The form factor and contact density of a donor with a central-cell attraction, for l = 0

One particle moves in the 3D continuum with H = −½∇² + V, where V = −1/r − exp(−r/5)/(4r). Its lowest state with angular momentum l = 0 is ψ, with energy E₀. Enclose the form factor F = ⟨sin(qr)/(qr)⟩ at q = 3/2 and the contact density 2π|ψ(0)|², using trial functions that are exp(−κr) times a polynomial of n terms. Bounds are rounded outwards. Widths are taken from the printed bounds; other table entries, intermediate steps and diagnostics use unrounded values.

The bound τ is rounded up, except where it multiplies another number. The table's energies E and the margin after “within” are rounded up too.

The exponential is at most 1, so V ≥ −5/(4r), and the second l = 0 level is at least that Coulomb problem's, β = −25/128.

Take the radial trial function φ = g = exp(−5r/4). Averages over the density g²r² are [rᵏ exp(−μr)] = (125/16)(k + 2)!/(5/2 + μ)^(k + 3). Hφ = hg, with h = 1/(4r) − 25/32 − exp(−r/5)/(4r). So E = [h] = 5/16 − 25/32 − 3125/11664 = −17185/23328 ≈ −0.73667, and [h²] ≈ 25/128 − 125/256 + 625/1024 − 625/1728 + 0.4186225 + 625/3712 ≈ 0.542688, which before rounding leaves the variance σ² ≈ 8.0093×10⁻⁶. By Temple and Eckart, φ's angle to ψ has tan θ ≤ τ = σ/(β − E) = 0.0028301/0.54136 ≈ 0.005228.

Expanding ⟨ψ|A|φ⟩ about either state shows that their means differ by at most τ(Δ + Δ_ψ), where Δ and Δ_ψ are the standard deviations of A in φ and ψ. For A = sin(3r/2)/(3r/2), φ has ⟨A⟩ = 625/1156 ≈ 0.5407 and ⟨A²⟩ = 25/61, so Δ = 0.3428. The gap limits ψ's spread: Aψ's excited part has the energy ½⟨A′²⟩, so Δ_ψ² ≤ ⟨A′²⟩/(2(β − E)) ≤ 0.7208², as |A′| ≤ 3/4. So ⟨A⟩ ≤ 0.5407 + 0.005228×(0.3428 + 0.7208) ≈ 0.5463, and likewise ⟨A⟩ ≥ 0.535.

Schwinger's identity gives 2π|ψ(0)|² = ⟨V′⟩, so take A = V′ = 1/r² + (1/(4r²) + 1/(20r)) exp(−r/5), which lies between 0 and 5/(4r²) ≤ 10T by Hardy's inequality. For l = 0, the kinetic energy T obeys T/2 − 5/(4r) ≥ −25/16, so T ≤ 2(H + 25/16). The error δ = φ − ψ cos θ has ‖δ‖² ≤ τ²/(1 + τ²) = 2.734×10⁻⁵ and, by Temple, ⟨δ|H − E₀|δ⟩ = E − E₀ ≤ σ²/(β − E) = 1.48×10⁻⁵. So ⟨δ|T|δ⟩ ≤ 2(1.48×10⁻⁵ + 2.73×10⁻⁵×0.8258) < 7.48×10⁻⁵. In φ, ⟨A⟩ = 91025/23328 ≈ 3.902, and since √⟨A⟩ is a norm, cos θ √⟨A⟩ in ψ is within 0.0274 of 1.975. That gives [3.79, 4.02] for 2π|ψ(0)|².

Each row takes the round κ with the least τ, in a range set by a numerical estimate of ⟨r⟩, with round coefficients up to n = 2 and Ritz vectors beyond, all evaluated in exact rationals. The times leave out the search:
n | κ | ms | E | σ | τ | F in φ | in ψ | ⟨V′⟩ in φ | in ψ
1 | 5/4 | 0.3 | −0.736668 | 0.00283 | 0.00523 | 0.5407 | [0.535, 0.547] | 3.902 | [3.79, 4.02]
2 | no smaller τ found | – | – | – | – | – | – | – | –
3 | 5/4 | 2 | −0.736678 | 0.000294 | 0.000543 | 0.5385 | [0.5378, 0.5391] | 3.881 | [3.869, 3.893]
4 | 5/4 | 3 | −0.736678 | 3.52×10⁻⁵ | 6.50×10⁻⁵ | 0.53845 | [0.53838, 0.53853] | 3.8813 | [3.8799, 3.8826]
6 | 4/3 | 5 | −0.736678 | 2.95×10⁻⁷ | 5.45×10⁻⁷ | 0.5384514 | [0.5384507, 0.5384520] | 3.881271 | [3.881260, 3.881283]

The last intervals are 0.00024% and 0.00059% of their middles wide. Finite differences (uncertified) give F = 0.5385 and 2π|ψ(0)|² = 3.881, and the rest of the spectrum from −0.163, so β keeps 94% of the gap. The worked φ's true tan θ is 0.0037, against 0.0053. For F, the true Δ_ψ is 0.344, against the last row's bound of 0.721. The worked φ's own value at the origin would give 3.906, and its ⟨V′⟩ is 3.902.